Effective mass along ∇x from the ground state's density, in a tetragonal lattice with space group P4₂/mnm

In the infinite continuum, H = −∇² + (∇²√ρ)/√ρ has ground state √ρ, where

ρ = 1 − 0.35 C₁ − 0.5 C₂
C₁ = cos x cos z + cos y cos z
C₂ = sin x sin y cos z

The coordinates are the phases of the reciprocal basis vectors, in which ∇² = ∂x² + ∂y² + 0.25∂z². For small k along ∇x the lowest band is φ|k|². Bound φ = m/m*, which is also a mean-field condensate's superfluid fraction at this density.

Bounds are rounded outwards (lower ones down, upper ones up). Percentages come from the printed numbers.

For periodic u, the state √ρ exp(iκ(x + u)) has energy κ²J, where J = ⟨ρ|∇(x + u)|²⟩ is a mean over the cell. The best u is exact to order κ², so φ = min J. Subdividing the cell proves 0.25 ≤ ρ ≤ 1.75, so φ ≥ 0.25. By Cauchy–Schwarz, any conserved current also gives a lower bound. A uniform one gives φ ≥ 1/⟨1/ρ⟩ ≥ 0.88, and straight streamlines (Leggett) the mean of each line's harmonic mean, φ ≥ 0.93. At fixed x, ρ averages to 1, so no u(x) improves on φ ≤ 1.

Any u has a residual r = ∇·ρ∇(x + u), and correcting it would lower J by exactly ⟨r (−∇·ρ∇)⁻¹ r⟩. Replacing ρ there by its extremes puts the minimum between J − R/0.25 and J − R/1.75, where R = ⟨r (−∇²)⁻¹ r⟩. These 14 waves are needed, with −∇²f = tf:

wave | t | mean square
f₁ = sin x cos z | 1.25 | 1/4
f₂ = cos x sin y cos z | 2.25 | 1/8
f₃ = sin y | 1 | 1/2
f₄ = sin x cos y | 2 | 1/4
f₅ = sin y cos 2z | 2 | 1/4
f₆ = sin x cos y cos 2z | 3 | 1/8
f₇ = sin 2x | 4 | 1/2
f₈ = cos 2x sin y | 5 | 1/4
f₉ = sin 2x cos 2z | 5 | 1/4
f₁₀ = cos x sin 2y | 5 | 1/4
f₁₁ = cos 2x sin y cos 2z | 6 | 1/8
f₁₂ = cos x sin 2y cos 2z | 6 | 1/8
f₁₃ = sin 2x cos 2y | 8 | 1/4
f₁₄ = sin 2x cos 2y cos 2z | 9 | 1/8

∇x·∇C₁ = −f₁ and ∇x·∇C₂ = f₂. So u = 0 has r = 0.35 f₁ − 0.5 f₂ and R = 0.35²×(1/4)/1.25 + 0.5²×(1/8)/2.25 ≈ 0.03839, giving 0.846 ≤ φ ≤ 0.979, which gains nothing from below. Next vary u in f₁ and f₂.

−∇·(C₁∇f₁) = (1/2) f₄ + (3/4) f₆ + (1/2) f₇ + (5/8) f₉
−∇·(C₂∇f₁) = (1/8) f₅ − (1/2) f₈ − (5/8) f₁₁
−∇·(C₁∇f₂) = (1/4) f₃ + (3/8) f₅ + (3/4) f₈ + (3/4) f₁₀ + (7/8) f₁₁ + (7/8) f₁₂
−∇·(C₂∇f₂) = (1/4) f₇ + (5/16) f₉ − (1/2) f₁₃ − (9/16) f₁₄

With coefficients c₁ and c₂, J = 1 − 0.175 c₁ + 0.125 c₂ + 0.3125 c₁² + 0.28125 c₂². Near its minimum, u = 0.28 f₁ − 0.22 f₂ has J ≈ 0.96161 and
r = −0.005 f₂ − 0.01925 f₃ + 0.049 f₄ − 0.011375 f₅ + 0.0735 f₆ + 0.0215 f₇ − 0.12775 f₈ + 0.026875 f₉ − 0.05775 f₁₀ − 0.154875 f₁₁ − 0.067375 f₁₂ + 0.055 f₁₃ + 0.061875 f₁₄.
Then R ≈ 0.00255 (its largest parts being 32% from f₈, 20% from f₁₁ and 12% from f₄), so 0.9514 ≤ φ ≤ 0.9602. The best u has the symmetry of ∇x·∇ρ, and all such waves up to a cutoff give:

symmetrized waves in u | J ≤ | φ ≥ | φ ≤ | width/(1 − φ) | time
5 with t ≤ 2.25 | 0.9611 | 0.9525 | 0.9599 | 18% | 1 ms
14 with t ≤ 5 | 0.9597 | 0.9558 | 0.9592 | 8.2% | 1 ms
31 with t ≤ 9 | 0.95865 | 0.95797 | 0.95855 | 1.4% | 1 ms
72 with t ≤ 16.25 | 0.95846 | 0.95833 | 0.95845 | 0.29% | 6 ms
159 with t ≤ 27 | 0.958421 | 0.958407 | 0.958419 | 0.029% | 8 ms
352 with t ≤ 46.25 | 0.95841619 | 0.95841533 | 0.95841607 | 0.0018% | 17 ms

So 1.04338818 ≤ m*/m ≤ 1.04338899. Second order in ρ − 1 gives 1 − 0.03839, which is provably too high, by about 7.7% of 1 − φ. Along ∇z, φ lies in [0.9835, 0.9836], so that direction is lighter.

Changing the modulation gives:

ρ | second order | certified φ
1 − 0.175 C₁ − 0.25 C₂ | 0.9904 | [0.9902, 0.9903]
1 − 0.5 C₂ | 0.9861 | [0.9857, 0.9858]
1 − 0.35 C₁ | 0.9755 | [0.9743, 0.9744]